Heat-bath dynamics of a gas of hard rods

Each site of an infinite chain is empty (0) or holds a particle (1). There may be no pair of particles at distance 1. All allowed configurations have equal weight. At rate 1 each site is redrawn given all the others. Bound the generator's gap Δ in equilibrium.

All bounds are rounded outwards (lower ones down, upper ones up). The percentage width comes from the printed bounds, as does the percentage after “at least”, which is rounded down.

Minus the generator is H = Σhᵢ, with projectors hᵢ = 1 − (conditional average over site i). In each context, with a dot for that site, the odds of 0:1 are
1:1 in 0·0
Elsewhere its value is forced.
The moves connect all fillings of 2 or more sites, so only constants are invariant.

Path coupling gives Δ ≥ κ if a one-site difference between two copies always heals faster, by κ, than it spreads. It spreads to a neighbour at the difference of that neighbour's two flip rates. The worst contexts, one for each net rate:
context | healing rate | spreading rates at offsets −1,1 | net
10·01 | 1 | 0, 0 | 1
00·01 | 1 | 1/2, 0 | 1/2
00·00 | 1 | 1/2, 1/2 | 0
So it fails.

On 2 free sites (in parentheses) between fixed ones, the nonzero blocks of H are
0(00,01,10)0: [[2,−1,−1], [−1,1,0], [−1,0,1]]/2, eigenvalues 0, 1/2, 3/2
0(00,10)1 (and 1 more with this spectrum): [[1,−1], [−1,1]]/2, eigenvalues 0, 1

On 3 free sites, the nonzero blocks of H are
0(000,001,010,100,101)0: [[3,−1,−1,−1,0], [−1,2,0,0,−1], [−1,0,1,0,0], [−1,0,0,2,−1], [0,−1,0,−1,2]]/2, characteristic polynomial x(x − 1)(4x³ − 16x² + 18x − 5), eigenvalues 0, 0.415, 1, 1.34, 2.24
0(000,010,100)1 (and 1 more with this spectrum): [[2,−1,−1], [−1,1,0], [−1,0,1]]/2, eigenvalues 0, 1/2, 3/2
1(000,010)1: [[1,−1], [−1,1]]/2, eigenvalues 0, 1

A short certificate, checked exactly, is M = 0.5{h₁,h₂} + 0.5{h₂,h₃} + {h₁,h₃} + 0.2h₁ + 0.4h₂ + 0.17h₃ ≥ 0, with h² = h. The anticommutators have total weight 1 at each distance up to 2, as in H², and farther terms commute and have products ≥ 0. So the translates of M add up to at most H² − 0.23H, and Δ ≥ 0.23.

The transfer matrix on 0, 1 is [[1,1], [1,0]]. From x² − x − 1 = 0 its top eigenvalue is (1 + √5)/2, with eigenvector (1, 0.6180). Unrounded, these give P(00) = 0.4472, P(01) = 0.2764, P(10) = 0.2764.

Upper bounds. A test function Σₓe^(ikx)uₓ gives Δ ≤ f/S, its Dirichlet form over its variance, per site. Below, [w] is 1 where the string w occurs and 0 elsewhere. For u = [0] at k = π, f sums probability × rate × |change|² over one direction of each move that contributes: (1→0) 0.2764 × 1/2 × 1. S is the Fourier sum of the covariances at all distances, and both come from unrounded values. The best few distinct bounds from each length of string, with k the best multiple of π/2 or π/3 for each u:
u | mean | covariance at distance 0, 1, … | k | S | f | Δ ≤
[0] | 0.724 | 0.200, −0.0764, 0.0292 | π | 0.4472 | 0.1382 | 0.310
[00] | 0.447 | 0.247, 0.0764, −0.0292 | 2π/3 | 0.2236 | 0.1382 | 0.619
[01] | 0.276 | 0.200, −0.0764, 0.0292 | π | 0.4472 | 0.1382 | 0.310
[000] | 0.276 | 0.200, 0.0944, 0.0292 | π | 0.1056 | 0.07295 | 0.691
[010] | 0.276 | 0.200, −0.0764, 0.0292 | π | 0.4472 | 0.1382 | 0.310
[0010] | 0.171 | 0.142, −0.0292, −0.0292, 0.0111 | π | 0.1056 | 0.07295 | 0.691
Optimizing u on 2, 3, 4, 7, 9 sites (1, 2, 3, 13, 34 parameters, 0.07 s) gives Δ ≤ 0.310, 0.292894, 0.292894, 0.292894, 0.292894 at k = π.

Lower bounds. Let εₘ be the least nonzero level of m consecutive terms with the worst fixed boundary. Terms more than 1 apart commute, so their products are ≥ 0, and ‖h‖ ≤ 1. Squaring the block and adding its translates, as Knabe did, then gives Δ ≥ (mεₘ − 1)/(m − 1). Gosset and Mozgunov's weights j(m + 1 − j) on the terms give (275/288)(ε₉ − 3/55) at m = 9. More flexibly, a semidefinite program makes Σᵢⱼhᵢhⱼ/(m − |i − j|) − γΣhᵢ/m + Y⊗1 − 1⊗Y ≥ 0 on the block, where Y acts on the excited states of m − 1 terms, within each class of strings that they connect. Over all translates Y cancels and only distant products are missing, so H² ≥ γH and Δ ≥ γ.
m | largest matrix | εₘ ≥ | that boundary | Knabe | Gosset–Mozgunov | unknowns in Y | γ | seconds
2 | 3 | 1/2 | 0…0 | none | none | 1 | none | <0.01
3 | 5 | 0.4149 | 0…0 | 0.122 | 0.159 | 5 | 0.261 | 0.02
4 | 8 | 0.3765 | 0…0 | 0.168 | 0.210 | 17 | 0.292893 | 0.02
5 | 13 | 0.3535 | 0…0 | 0.191 | 0.230 | – | not run | <0.01
6 | 21 | 0.3390 | 0…0 | 0.2068 | 0.240 | – | not run | <0.01
7 | 34 | 0.3292 | 0…0 | 0.2174 | 0.245 | – | not run | <0.01
8 | 55 | 0.3222 | 0…0 | 0.225 | 0.248 | – | not run | <0.01
9 | 89 | 0.3170 | 0…0 | 0.231 | 0.250 | – | not run | 0.01

What mattered at m = 4. Each version of that inequality is limited by a worst block state (uncertified), whose products at distance 0, 1, … add up to about the best γ, in units of its energy. With Y = 0 it has 16, 34, 34, 16% of its energy on successive terms, whereas Y forces equal shares.
version | products by distance | γ
Y = 0 | 1.000, −0.861, 0.052, ≈0 | 0.191
no products beyond distance 1 | 1.000, −0.860 | 0.140
full | 1.000, −0.758, 0.051, ≈0 | 0.292893

So 0.292893 ≤ Δ ≤ 0.292894, a width of under 0.001% of the upper bound. The level ε₉ exceeds Δ by at least 8.2%.